The vertical singlet–triplet gap of 7-azaindole, by partitioning

7-Azaindole, C₇H₆N₂, has the SMILES c1cnc2[nH]ccc2c1, whose order numbers its heavy atoms. It is held planar, with these (y, z) in Å: C1 (−0.52, −2.14), C2 (0.88, −2.05), N3 (1.57, −0.90), C4 (0.80, 0.19), N5 (1.27, 1.49), C6 (0.19, 2.36), C7 (−0.98, 1.64), C8 (−0.62, 0.25), C9 (−1.29, −0.98). Hydrogens lie on the outer bisectors, with C–H = 1.09 Å and N–H = 1.01 Å. Ĥ is the Coulomb Hamiltonian of 8 of its 10 valence π electrons (54 electrons in all are frozen) in 8 orbitals: π₂² π₃² π₄² π₅² of Hartree–Fock (RHF) in 6-31G, and the 4 virtual π combinations closest to the STO-3G space. Its rounded integrals define a finite-basis problem, not the continuum one. Energies are in mEh, with totals counted from E(RHF) = −377.310 Eh. The Fock levels are π₂ −492, π₃ −415, π₄ −322 (30% on C1), π₅ −297 (25% on C6), π₆ 181 (28% on C9), π₇ 242 (31% on C4), π₈ 319 (33% on C7) and π₉ 456 (23% on C8). Percentages are uncertified weights of orbitals on atoms and, below, of vectors in excitations i → a of the RHF determinant (only the largest are listed). The active orbitals are then relaxed to minimize the mean energy of the two states below (CASSCF), and keep their names.

Bound G = E(triplet) − E(singlet) between the lowest states of each spin in these orbitals (labels in Cs), from growing sets of perturbatively selected configurations. Bounds are rounded outwards. Widths are taken from the printed bounds; other table entries, intermediate steps and diagnostics use unrounded values.

As an exception, the bounds on G come from the printed bounds on the two energies. The Ritz bound U is rounded up.

Each set starts from the heaviest configuration in its spin's lowest state, as found by an untimed diagonalization. The kept configurations give a Ritz bound U, with residual r. Replacing Ĥ's block among the others by anything smaller gives a lower bound, as a small Schur complement. Two choices are a flat floor q, and a scaled diagonal U + κ(D − U), with D each configuration's mean energy. The best q and κ are found from that whole block, and proved by Cholesky factorizations. For small r, the scaled bound is usually about U − e₂/κ, where e₂ = Σr²/(D − U) is the second-order correction.

The singlet (1764 ¹A′ states) starts from RHF's occupations. Its largest second-order terms are 8.80 (π₄ π₅ → π₆ π₇), 5.31 (π₄² → π₇²) and 5.16 (π₅² → π₈²). With a residual norm of 248.62 and q = 102, the flat bound is 51.91 − √(50.09² + 248.62²) ≈ −201.8.
kept | ms | U | ‖r‖ | q | flat bound | e₂ | κ | scaled bound | state that limits κ
1 | 3400 | 1.9 | 249 | 102 | −201.8 | 81.4 | 0.21 | −177.8 | 39% π₄ → π₆
6 | 1900 | −18.9 | 226 | 103 | −198.9 | 59.5 | 0.25 | −164.9 | 38% π₄ → π₆
28 | 3100 | −49.9 | 178 | 112 | −176.3 | 31.0 | 0.31 | −134.1 | 34% π₄ → π₆
107 | 2000 | −77.1 | 99.9 | 198 | −122.5 | 7.12 | 0.49 | −93.6 | 3.3% π₄² π₅ → π₆ π₇ π₈
312 | 1400 | −82.6 | 66.1 | 272 | −98.4 | 2.71 | 0.55 | −88.2 | 2.3% π₄² π₅ → π₆ π₇ π₈
794 | 2700 | −85.23 | 32.2 | 467 | −87.43 | 0.560 | 0.67 | −86.13 | 2.3% π₂ π₄² → π₈² π₉
With 312 kept, the scaled bound is 2.4 under the uncertified −85.846, and the flat one 13. Plain U − e₂ is no bound: with 1 kept it gives −79.5, above that −85.846.

The triplet (2352 ³A′ states) starts from π₅ → π₆. Left outside is a state that is 48% π₄ → π₆, too low for a useful κ. With a residual norm of 244.51 and q = 90, the flat bound is 129.87 − √(39.87² + 244.51²) ≈ −117.9.
kept | ms | U | ‖r‖ | q | flat bound | e₂ | κ | scaled bound | state that limits κ
1 | 2700 | 169.8 | 245 | 90 | −117.9 | – | – | – | 48% π₄ → π₆
7 | 3400 | 137.4 | 230 | 122 | −105.1 | – | – | – | 78% π₄ → π₇
39 | 3200 | 108.0 | 206 | 227 | −58.0 | 48.3 | 0.27 | −16.3 | 28% π₂ → π₆
131 | 4200 | 77.5 | 151 | 248 | −35.5 | 22.5 | 0.37 | 15.0 | 41% π₂ → π₆
399 | 5800 | 59.9 | 103 | 397 | 20.3 | 8.24 | 0.52 | 41.2 | 2.4% π₄² π₅ → π₇ π₈ π₉
1058 | 7000 | 51.5 | 50.6 | 494 | 44.4 | 1.57 | 0.66 | 48.8 | 2.2% π₂ π₄² π₅ → π₆ π₇² π₈
With 399 kept, the scaled bound is 8.5 under the uncertified 49.664, and the flat one 29. Plain U − e₂ is no bound: with 39 kept it gives 59.7, above that 49.664. Ignoring the signs outside the kept 399, as Gershgorin's discs do, would cut κ from 0.52 to −1.51.

Row by row, with the better lower bound, G lies in [−119.8, 347.6], [−86.2, 302.3], [33.6, 242.1], [92.1, 171.1], [123.8, 148.1] and [134.03, 137.63]. The last is [3.647, 3.746] eV, with a width of 2.7% of the uncertified |G| = 135.5 mEh. In this space the singlet is lower, as row 3 is the first to show.